Six quantum particles joined as a network of 8 bonds: bounds from springs

Six distinguishable particles of mass 1 move in the two-dimensional continuum at zero total momentum. They are bonded along 12, 13, 14, 16, 23, 24, 34, 56, and H = Σpᵢ²/2mᵢ + Σ_bonds v(r), with ħ = 1. Bound the ground-state energy E for v = ln r and v = r³.

Bounds are rounded outwards (lower ones down, upper ones up), and the constants in their formulas in the safe direction; error margins can move even an exact value by one in its last digit. Percentages come from the printed numbers.

If the kinetic energy is at least Σap², with each p conjugate to its bond, then E is at least the sum of the lowest levels e(a) of ap² + v. The naive split divides each particle's 1/2m equally among its bonds. Any springs kr²/2 on the bonds give a split that wastes nothing: if their ground state has ⟨r²⟩ = D on a bond, then a = kD²/2 and p = Σₗ⟨rₗ·r⟩pₗ/⟨r²⟩ (optimized Hall–Post). In the tables D, a and e are rounded down in turn, and sums count each bond of a row. For k = 1 the normal modes' z = ω² solve (z − 4)²(z³ − 8z² + 16z − 6) = 0, and are 0.486, 2.43, 4, 4, 5.09, so Σω = ΣD ≈ 8.51.
bonds | naive a | D | a
12, 13, 14 | 1/8 + 1/6 = 7/24 | 0.973173 | 0.473532
16 | 1/8 + 1/4 = 3/8 | 1.236407 | 0.764351
23, 24, 34 | 1/6 + 1/6 = 1/3 | 0.999999 | 0.499999
56 | 1/2 + 1/4 = 3/4 | 1.354562 | 0.917419

For v = ln r, scaling gives e(a) ≥ 0.526508 + (ln a)/2. The best springs obey k ∝ 1/D, solved by iteration (0.04 s) and rounded.
bond | naive e | e at k = 1 | tuned k | D | a | e
12 (×3) | −0.0896 | 0.15274 | 1 | 0.98386 | 0.48399 | 0.16366
16 | 0.0360 | 0.39214 | 0.65 | 1.51509 | 0.74603 | 0.38001
23 (×3) | −0.0228 | 0.17993 | 0.97 | 1.01144 | 0.49616 | 0.17607
56 | 0.3826 | 0.48341 | 0.53 | 1.84904 | 0.90602 | 0.47716
Summing over bonds gives E ≥ 0.0814 (naive), 1.87356 (k = 1) and 1.87636 (tuned k). Parabolas α + 1.04 kr²/2 that touch v lie above it, so envelope theory gives Σα + Σω ≤ −3.5783 + 7.8597 × √1.04, and E ≤ 4.4371. A Gaussian with variances sD has ⟨H⟩ ≤ 1.9650/s + 4 ln s + 0.97147, so E ≤ 2.1283 at s = 0.491. Write it as exp(−ρ²/4s). Any function of this hyperradius ρ sees at most −0.78600∇² + 8 ln ρ − 7.8255 in 10 dimensions, the operator that reproduces those terms, so E ≤ 2.0638. A sum of 50 Gaussians reaches 1.9681 (13 s).
Thus 1.87636 ≤ E ≤ 1.9681. Relative to ⟨T⟩ = 4, the three splits fall short by 47%, 2.4% and 2.3%, and the envelope misses by 62%. Tuning the springs closes 3% of the gap left at k = 1.

For v = r³, scaling gives e(a) ≥ 2.18746 a^(3/5). The best springs obey k ∝ √D, solved by iteration (0.05 s) and rounded.
bond | naive e | e at k = 1 | tuned k | D | a | e
12 (×3) | 1.044 | 1.39684 | 0.87 | 1.038390 | 0.469040 | 1.38888
16 | 1.214 | 1.86172 | 0.96 | 1.265553 | 0.768779 | 1.86818
23 (×3) | 1.131 | 1.44318 | 0.89 | 1.062988 | 0.502824 | 1.44807
56 | 1.840 | 2.07721 | 1 | 1.356208 | 0.919650 | 2.08024
Summing over bonds gives E ≥ 9.579 (naive), 12.45899 (k = 1) and 12.45927 (tuned k). Parabolas α + 2.72 kr²/2 that touch v lie below it, so envelope theory gives Σα + Σω ≥ −2.227 + 8.119 × √2.72, and E ≥ 11.163. A Gaussian with variances sD has ⟨H⟩ ≤ 2.0299/s + 35.590 s^(3/2), so E ≤ 12.512 at s = 0.27. Functions of its hyperradius see at most −0.81196∇² + 1.0490 ρ³ in 10 dimensions, so E ≤ 12.494. A sum of 50 Gaussians reaches 12.475 (3.7 s).
Thus 12.45927 ≤ E ≤ 12.475. Relative to the best upper bound, the three splits fall short by 23%, 0.13% and 0.13%, and the envelope misses by 11%. Tuning the springs closes 2% of the gap left at k = 1.